Beyond T2 with three-electron density matrices: pentalene (C₈H₆), (6e, 6o)

The model geometry is planar C2h, with these bond lengths in Å: C1–C2, C5–C6 1.35; C1–C8, C4–C5 1.47; C2–C3, C6–C7 1.46; C3–C4, C7–C8 1.35; C3–C7 1.46; C1–H1, C5–H4 1.08; C2–H2, C6–H5 1.07; C4–H3, C8–H6 1.08. Angles: C4–C3–C2 145°, C7–C3–C2 107°, H2–C2–C3 125°, H3–C4–C3 129°, H1–C1–C2 127°. H is the Coulomb Hamiltonian of 6 electrons in the 6 natural orbitals of a ¹Ag CASSCF/6-31G solution, with 24 inner orbitals (12 ag, 1 au, 11 bu) kept full. This finite model is defined by its integrals in double precision, and its lower bounds say nothing about the continuum.

Orbitals (C2h labels; main atomic weights):
1 (bg): π(C3–C4, C7–C8); C4/C8 2p 58%, C3/C7 2p 32%
2 (bg): π(C1–C2, C5–C6); C2/C6 2p 50%, C1/C5 2p 43%
3 (au): π(C1–C2, C5–C6); C1/C5 2p 50%, C2/C6 2p 43%
4 (au): mixed π; C2/C6 2p 49%, C1/C5 2p 42%
5 (bg): π*(C1–C2, C5–C6); C1/C5 2p 48%, C2/C6 2p 42%
6 (bg): π*(C–C); C3/C7 2p 58%, C4/C8 2p 32%

The determinant Φ with occupations |222000⟩ lies at −306.2253 hartree. E is H's lowest singlet eigenvalue, in millihartree (mEh) from there, and −E will be called the correlation energy. How much of the gap that the two-electron conditions leave do the four three-electron conditions close, and which of them matter?

Energy bounds are rounded outwards (lower ones down, upper ones up). The gaps and percentages that follow come from the printed numbers.

⟨H⟩ is linear in the one- and two-electron density matrices (the moments), so its minimum under conditions that every state obeys is a lower bound, here certified in interval arithmetic. The minimizing moments are called the optimum. With annihilators a, occupations n = a†a and their total N, ⟨B†B⟩ ≥ 0 for any linear combination B of monomials aa (D), a†a† (Q) or a†a (G). For aaa (T1) or a†aa (T2), the three-electron terms cancel in ⟨B†B + BB†⟩ ≥ 0. The moments are spin-invariant, and obey the sum rules ⟨X(N − 6)⟩ = ⟨XS_z⟩ = 0 for X = 1 or a†a.

Full CI (95 ¹Ag functions) gives a state Ψ with the leading weights |222000⟩ 0.887, |211110⟩ 0.045, |220200⟩ 0.023, |202200⟩ 0.011, |220020⟩ 0.0099, |202020⟩ 0.0061. Ψ proves E ≤ −69.3967 and is numerically exact, so a lower bound's gap to that is its own slack. With two-electron moments alone:
conditions | E ≥ | gap | gap over −E | seconds
DQG | −73.61 | 4.2133 | 6.1% | 0.07
DQG+T1 | −70.594 | 1.1973 | 1.7% | 0.1
DQG+T1+T2 | −69.4985 | 0.1018 | 0.15% | 0.5

T1 and T2 each ask only that a sum of two squares be positive. With three-electron moments as further unknowns, each square can be held positive alone: ⟨B†B⟩ ≥ 0 for B of type aaa (D3) and a†a†a† (Q3), which add up to T1, and a†aa (E3) and a†a†a (F3), which add up to T2. The sum rules, now also with X = a†a†aa, tie the 20 electron triples to the 15 pairs. The unknowns grow from 204 to 1,579, and the new conditions are matrices of these sizes, by spatial symmetry.
operators | bg | au
D3, Q3, spin 1/2 | 36 | 34
D3, Q3, spin 3/2 | 8 | 12
E3, F3, spin 1/2 | 112 | 104
E3, F3, spin 3/2 | 44 | 46

Each line below adds some of them to DQG+T1+T2. An eigenvalue is the least value of a condition's mean square over B with coefficients of norm 1, and the last column has those below −10⁻⁵ of the conditions left out, at the optimum found. That optimum is uncertified. Its three-electron moments do not enter ⟨H⟩ and need not be unique, so one violated inequality can sometimes be mended at no cost, even where the whole condition cannot.
added | E ≥ | gap over −E | share of the DQG+T1+T2 gap closed | seconds | eigenvalues
D3 and Q3 | −69.4946 | 0.14% | 3.8% | 3.2 | E3 −0.0010, F3 −0.0010
E3 | −69.4137 | 0.024% | 83% | 4.5 | Q3 −0.00012, F3 −0.00018
F3 | −69.4166 | 0.029% | 80% | 4.5 | D3 −0.00010, Q3 −0.00001, E3 −0.00018
E3 and F3 | −69.4006 | 0.0056% | 96% | 5.4 | –
all four | −69.4004 | 0.0053% | 96% | 6.0 | –

With D3 and Q3, the optimum violates E3, for example on orbitals 1 [π(C3–C4, C7–C8)], 2, 3 [π(C1–C2, C5–C6)], 4 [mixed π], 5 [π*(C1–C2, C5–C6)] and 6 [π*(C–C)]. Take B₁ = a†₄↓a₄↑a₃↑, B₂ = a†₂↓a₅↑a₄↑ and B₃ = a†₁↓a₆↑a₄↑.
rounded mean of | Ψ | optimum
B₁†B₁ = n₃↑n₄↑(1−n₄↓) = n₃↑n₄↑ − n₃↑n₄↑n₄↓ | 0.01399 | 0.01399
B₂†B₂ = (1−n₂↓)n₄↑n₅↑ | 0.00246 | 0.00246
B₃†B₃ = (1−n₁↓)n₄↑n₆↑ | 0.00042 | 0.00037
B₁†B₂ = n₄↑a†₂↓a†₃↑a₅↑a₄↓ | 0.00563 | 0.00591
B₁†B₃ = n₄↑a†₁↓a†₃↑a₆↑a₄↓ | 0.00147 | 0.00137
B₂†B₃ = −n₄↑a†₁↓a†₅↑a₆↑a₂↓ | 0.00056 | 0.00018
For B = B₁ − 2B₂ − B₃, the last column gives ⟨B†B⟩ = 0.01399 + 4×0.00246 + 0.00037 − 4×0.00591 − 2×0.00137 + 4×0.00018 = −0.00146, against 0.00103 in Ψ. T2 lets this pass, because the optimum's ⟨BB†⟩ is about 4.1, which makes up for it. Imposing this 3×3 block alone gains next to nothing.

The optima can be compared with Ψ. In this selection, n with no arrow counts both spins, and S is an orbital's spin.
rounded mean of | Ψ | all four | DQG+T1+T2 | DQG
n₁ | 1.981 | 1.981 | 1.980 | 1.972
n₂ | 1.911 | 1.911 | 1.911 | 1.909
n₃ | 1.876 | 1.876 | 1.875 | 1.873
n₄ | 0.129 | 0.129 | 0.130 | 0.134
n₅ | 0.086 | 0.086 | 0.086 | 0.088
n₆ | 0.018 | 0.018 | 0.018 | 0.024
a†₄↑a†₄↓a₃↓a₃↑ | −0.150 | −0.150 | −0.149 | −0.139
a†₄↑a†₄↓a₂↓a₂↑ | −0.106 | −0.106 | −0.106 | −0.106
a†₅↑a†₅↓a₃↓a₃↑ | −0.099 | −0.099 | −0.100 | −0.105
S₂·S₃ | −0.034 | −0.034 | −0.034 | −0.035
S₄·S₅ | −0.034 | −0.034 | −0.034 | −0.034

So −69.4004 ≤ E ≤ −69.3967. The three-electron conditions divide the gap by about 0.1018/0.0037 = 28, for 12 times the run time.